The quadrupole moment Θ_zz of VC from energy bounds alone

VC has a bond of 1.58 Å, with z pointing from V to C. Ĥ is the Coulomb Hamiltonian of 7 electrons (22 more are frozen) in 8 orbitals: 8σ² 3π⁴ 1δ¹ of Hartree–Fock (ROHF) in def2-TZVP, and the lowest 4 of the 5 virtual combinations closest to the MINAO space. Its rounded integrals define a finite-basis problem, not the continuum one. Energies are in mEh, with totals counted from E(ROHF) = −980.467 Eh. The spin-averaged Fock levels are 8σ −306 (67% on V), 3π −274 (64% on C), 1δ −65/248, 9σ 42 (83% on V) and 4π 295 (64% on V). Percentages are uncertified weights of orbitals on atoms and, below, of vectors in excitations i → a of the ROHF determinant (only the largest are listed).

ψ is the lowest of 594 ²A₁ states (in C₂v), and A is the quadrupole moment Θ_zz, ½Σq(3z² − r²) over all charges q, about the centre of nuclear charge (in ea₀²). Operators are projected on these states. Enclose ⟨A⟩ in ψ from the concavity of the lowest energy of Ĥ + λA, using a sharp floor under the second level and these trial states, found anew at each λ in fixed orbitals: configuration interaction truncated by excitation rank. Bounds are rounded outwards. Widths are taken from the printed bounds; other table entries, intermediate steps and diagnostics use unrounded values.

As exceptions, the worked example's bounds on ⟨A⟩, its δ and each λ* come from the printed numbers. The Ritz bound U is rounded up, and Temple's L down.

Shell by shell, ROHF gives 15.505 (nuclei and frozen electrons) − 2×3.969 (8σ) − 4×2.360 (3π) + 0.325 (1δ) ≈ −1.55. A's spectrum lies between A₋ = −15.7 and A₊ = 19.6. With ψ as a trial state, the lowest ²A₁ level of Ĥ + λ(A + 1.5) obeys E₀(λ) ≤ E₀(0) + λ(⟨A⟩ + 1.5). So ⟨A⟩ is enclosed by a Ritz bound U ≥ E₀(0) and Temple's L = E − σ²/(β − E) ≤ E₀(±λ), where E and σ are a trial state's mean energy and spread. β is the second level (at λ = 0, 72% 1δ → 9σ) rounded down, and is proved by an untimed Cholesky factorization after lifting the lowest state. λ is in mEh per ea₀².

CISDTQ5 (572 functions) has U = −91.289. At λ = 1, L = −92.1386 − 3.6433²/(−35 + 92.1386) ≈ −92.371, so ⟨A⟩ ≥ −1.5 + (−92.371 + 91.289)/1 ≈ −2.6. At λ = −1, L = −90.8942 − 6.4541²/(−35 + 90.8942) ≈ −91.640, so ⟨A⟩ ≤ −1.5 + (−91.289 + 91.640)/1 ≈ −1.1.
λ | E | σ | β | L | ⟨A⟩
−5 | −94.774 | 10.3 | −38 | −96.660 | ≤ −0.4
−2 | −91.004 | 7.74 | −36 | −92.094 | ≤ −1.0
−1 | −90.894 | 6.45 | −35 | −91.640 | ≤ −1.1
−0.5 | −91.032 | 5.77 | −35 | −91.626 | ≤ −0.8
0 | −91.290 | 5.06 | −35 | −91.746 | –
0.5 | −91.661 | 4.35 | −35 | −91.996 | ≥ −3.0
1 | −92.139 | 3.64 | −35 | −92.371 | ≥ −2.6
2 | −93.389 | 2.29 | −34 | −93.477 | ≥ −2.6
5 | −99.072 | 2.71 | −35 | −99.187 | ≥ −3.1

Summed over excited states, the uncertified curvature −E₀″(0) is χ = 2×2.38²/73 (83% 8σ → 9σ) + 2×3.42²/87 (80% 8σ → 9σ) + 2×1.89²/513 (43% 3π → 4π) + … ≈ 0.456. If the uncertainty δ = U − L(0) = 0.457 and χ stayed constant, ±λ would give a width of 2δ/λ + χλ, which is least, 1.3, at λ* = √(0.914/0.456) ≈ 1.4. Of the actual 1.5, rounding aside, about 66% comes from the errors of L, 32% from curvature and the rest from the error of U.

For each trial space, trying round λ in a range set by λ*, the excitation gap and A's spread, and with the width in units of 0.574, the distance from ROHF's −1.547 to the uncertified true −2.121:
trial | dimension | ms each | δ | λ* | best λ tried | lower | upper | width
ROHF | 1 | <0.1 | no bound, as E > β | – | – | – | – | –
CIS | 9 | 0.2 | no bound, as E > β | – | – | – | – | –
CISD | 72 | 0.5 | 280 | 35 | ±20 | A₋ | A₊ | 61
CISDT | 249 | 3 | 66 | 17 | ±20 | −7 | 7 | 24
CISDTQ | 464 | 15 | 11 | 6.9 | 20, −5 | −5.3 | 0.3 | 9.8
CISDTQ5 | 572 | 25 | 0.46 | 1.4 | ±1 | −2.6 | −1.1 | 2.6

Every interval contains the ROHF value, −1.55, so the direction of the correlation shift is not decided. ⟨A⟩ is negative, as CISDTQ5 is the first to prove. Of the uncertified shift, −0.574, changes of occupation (chiefly 8σ −0.040, 3π −0.200, 1δ +0.011, 9σ +0.030 and 4π +0.199) supply 0.081. The other −0.655 is off-diagonal, A_pq times the density matrix, with its largest terms from 8σ–9σ (2×3.71×(−0.121) ≈ −0.90) and 3π–4π (4×1.91×0.0321 ≈ 0.25).

Varying V–C, with new orbitals but λ kept near its best value above, CISDTQ5 gives:
V–C | ROHF value | β − U | δ | λ | lower | upper
1.40 Å | −1.76 | 59 | 0.40 | ±2 | −2.31 | −1.31
1.58 Å | −1.55 | 56 | 0.46 | ±1 | −2.6 | −1.1
1.70 Å | −0.99 | 50 | 0.19 | 1, −0.5 | −2.6 | −1.4
1.90 Å | −0.31 | 22 | 3.1 | 5, −2 | −3.8 | −0.8